Delsarte–Yudin and Cohn–Woo three-point bounds for 18 particles on the sphere S² with the Riesz repulsion 1/r⁵

N = 18 classical particles lie on the unit sphere in ℝ³, and r is the chord between two. The energy E sums 1/r⁵ over all 153 pairs, and E₀ is its minimum.

Bounds are rounded outwards (lower ones down, upper ones up). The percentages that pairs and triples leave or close come from the printed bounds.

With t = x·y = 1 − r²/2, a pair has f(t) = 1/(2 − 2t)^(5/2). The zonal polynomials of S² are P₁ = t, P₂ = (3t² − 1)/2, P₃ = (5t³ − 3t)/2, P₄ = (35t⁴ − 30t² + 3)/8, P₅ = (63t⁵ − 70t³ + 15t)/8, P₆ = (231t⁶ − 315t⁴ + 105t² − 5)/16, P₇ = (429t⁷ − 693t⁵ + 315t³ − 35t)/16, … By the addition theorem, each structure factor S_k = 1 + (1/9) Σ_pairs P_k(t) is a sum of squares. For h = Σ c_k P_k,
E = 162 c₀ − 9 h(1) + Σ_pairs (f − h) + 9 Σ_(k≥1) c_k S_k,
so E₀ ≥ 162 c₀ − 9 h(1) if h ≤ f and c₁, c₂, … ≥ 0.

Where should h touch f? The uniform moments are ⟨t^j⟩ = 0, 1/3, 0, 1/5, 0, 1/7, 0, … If S₁ to S_m vanished, a particle's 17 partners would have Σ t^j = 18⟨t^j⟩ − 1 = −1, 5, −1, 13/5, −1, 11/7, −1, … up to j = m. Rule m, the Gauss or Radau quadrature for these sums, puts w partners at each root t of a polynomial. As f's derivatives are nonnegative, its Hermite interpolant there is an h ≤ f. Each has c_k ≥ 0, and proves E₀ ≥ 9 Σ w f. The last column is the rule's own 1 + Σ w P_(m+1)(t), which no real configuration can make negative. All entries are calculated from the unrounded t and w.
m | polynomial | t (w) | f(t) | lower bound | S_(m+1)
1 | 17t + 1 | −1/17 (17) | 0.1532 | 23.4 | −7.4
2 | (t + 1)(4t − 1) | −1 (4.2), 1/4 (12.8) | 0.03125, 0.3629 | 42.9 | −7.5
3 | 7t² + t − 2 | −0.611 (8.3), 0.468 (8.7) | 0.05369, 0.8557 | 71.0 | −4.5
4 | (t + 1)(5t² − t − 1) | −1 (1.8), −0.358 (8.39), 0.558 (6.81) | 0.03125, 0.08222, 1.363 | 90.3 | −3.8
5 | 15t³ + 5t² − 7t − 1 | −0.809 (4.26), −0.135 (7.15), 0.610 (5.59) | 0.04019, 0.1288, 1.865 | 103.65 | −1.3
6 | (t + 1)(35t³ + 5t² − 15t − 1) | −1 (0.75), −0.698 (4.46), −0.066 (6.48), 0.621 (5.3) | 0.03125, 0.04704, 0.1507, 2.001 | 106.39 | 2.1
At m = 7, 35t⁴ + 70t³ − 30t − 3 has a root outside (−1, 1). Rule 6 has S₈ = 6.0, S₉ = −1.8, S₁₀ = −0.20, S₁₁ = 0.53, S₁₂ = 0.90. Imposing S_k ≥ 0 up to k = 22 gives 107.24.

For an explicit h of degree 6, round the nodes to −1, −0.7, −0.7, −0.1, −0.1, 0.6, 0.6 (doubled where h is tangent). Calculated unrounded and shown to 4 decimals, f's divided differences are
order 0: 0.0313, 0.0469, 0.0469, 0.1393, 0.1393, 1.7469, 1.7469
order 1: 0.0522, 0.069, 0.154, 0.3166, 2.2966, 10.9183
order 2: 0.0559, 0.1416, 0.271, 2.8286, 12.3167
order 3: 0.0952, 0.2156, 1.9674, 13.5544
order 4: 0.1338, 1.3475, 8.9131
order 5: 0.7586, 5.8197
order 6: 3.1632
h = 0.0313 + 0.0522(t + 1) + 0.0559(t + 1)(t + 0.7) + 0.0952(t + 1)(t + 0.7)² + 0.1338(t + 1)(t + 0.7)²(t + 0.1) + 0.7586(t + 1)(t + 0.7)²(t + 0.1)² + 3.1632(t + 1)(t + 0.7)²(t + 0.1)²(t − 0.6)
= 0.1702 + 0.3004t − 0.0771t² + 0.5396t³ + 4.6999t⁴ + 7.085t⁵ + 3.1632t⁶
= 1.5364 + 3.6606 P₁ + 4.1406 P₂ + 3.3647 P₃ + 2.0602 P₄ + 0.8997 P₅ + 0.2191 P₆.
Here f − h = (t + 1)(t + 0.7)²(t + 0.1)²(t − 0.6)² f⁽⁷⁾(ξ)/5040 ≥ 0, h(1) = 15.8813 and E₀ ≥ 105.9.

Could real particles follow rule 6? Call its shells A, B, C, D. The polynomials ℓ_a = Σ ℓ_ak P_k that are 1 on shell a and 0 on the others are −0.0417 − 0.375 P₁ − 0.2083 P₂ − 0.875 P₃, 0.4262 + 0.0151 P₁ + 1.1775 P₂ + 1.5886 P₃, 0.184 − 0.5997 P₁ − 1.7695 P₂ − 0.9858 P₃, 0.4315 + 0.9596 P₁ + 0.8003 P₂ + 0.2722 P₃. Sums of their products would be uniform averages, so a pair in shell c, at t, would carry 18 Σ ℓ_ak ℓ_bk P_k(t)/n_k − ℓ_a(1)δ_bc − ℓ_b(1)δ_ac triangles with the other sides a and b, where n_k = 1, 3, 5, 7 counts harmonics. The table uses the unrounded t and ℓ, and takes each triangle on one of its sides.
ab on c | Gram determinant | count
AA on A | −4 | 0.375
AB on A | −2.884 | −0.802
AC on A | −1.136 | 0.793
AD on A | −0.144 | −0.616
BB on A | −1.95 | 1.771
BC on A | −0.584 | −2.008
BD on A | −0.006 | 5.504
CC on A | −0.017 | 7.225
CD on A | −0.308 | 0.473
DD on A | −1.543 | −0.058
BB on B | −1.143 | −0.717
BC on B | −0.043 | 2.096
BD on B | 0.245 | 1.788
CC on B | 0.498 | 2.199
CD on B | 0.18 | 2.526
DD on B | −0.798 | 0.064
CC on C | 0.986 | 1.492
CD on C | 0.611 | 1.641
DD on C | 0.173 | 1.868
DD on D | 0.322 | 1.974
The count is negative for AB on A, AD on A, BC on A, DD on A and BB on B. The count is positive, although a negative determinant forbids the triangle, for AA on A, AC on A, BB on A, BD on A, CC on A, CD on A, BC on B and DD on B.

For three distinct particles x, y, z let u = x·y, v = x·z, p = y·z − uv and q = (1 − u²)(1 − v²). The zonal polynomials of the azimuths about x become Q₀ = 1, Q₁ = p, Q₂ = 2p² − q, Q₃ = 4p³ − 3pq, Q₄ = 8p⁴ − 8p²q + q², Q₅ = 16p⁵ − 20p³q + 5pq², … Averaged over triples, M_k[i, j] = 16⟨u^i v^j Q_k⟩ + ⟨u^(i+j) (1 − u²)^k⟩ is positive semidefinite, by the same addition theorem, and the Gram determinant requires q ≥ p². A semidefinite program adds this up to total degree D, and interval arithmetic verifies its bound.
D | moments | nearest shells t (w) with w > 0.06, uncertified | lower bound | seconds
12 | 101 | …, −0.3 (0.6), −0.2 (2.8), 0.04 (3.6), 0.49 (0.1), 0.63 (5.1) | 107.38 | 0.8
14 | 146 | …, −0.25 (2.5), −0.02 (4), 0.21 (0.6), 0.59 (2.1), 0.65 (3.1) | 108.39 | 5.0
16 | 203 | …, −0.2 (3.3), 0.04 (3.2), 0.42 (0.5), 0.62 (4.3), 0.68 (0.6) | 109.06 | 18

The best of 1000 numerical descents has, numerically, the point group D4d, 3 kinds of site (8 + 8 + 2) and the Delaunay coordinations 4 (×2), 5 (×8), 6 (×8), with t from −1 to 0.670. Its verified energy gives 109.06 ≤ E₀ ≤ 110.45. Pairs alone leave 2.9% of the upper bound. Triples close 4.4% of that at D = 12, 35.8% at D = 14 and 56.7% at D = 16, leaving 1.3%.

At D = 14 the gain over pairs (uncertified) falls to 93% without q ≥ p², 94% without M₀, under 1% without M₁, 36% without M₂, 32% without M₃, 81% without M₄ and 82% without M₅. These tests don't cover the other constraints. At D = 16, S₁ to S₁₀ are 0, 0.0035, 0.00031, 0.0045, 0.0022, 0.058, 3.0, 3.3, 0.38, 0 in the relaxed optimum (where 0 means under 10⁻⁴) and 0, 0.0014, 0, 0.014, 0.0096, 0.060, 3.4, 2.3, 0.65, 0.52 in the trial. On the trial, the certificate's slack comes from penalized triangles (71%), M₁ (7%) and smaller terms (22%). No pair's slack can exceed the gap, so interval bounds on it show that a ground state has every r ≥ 0.56.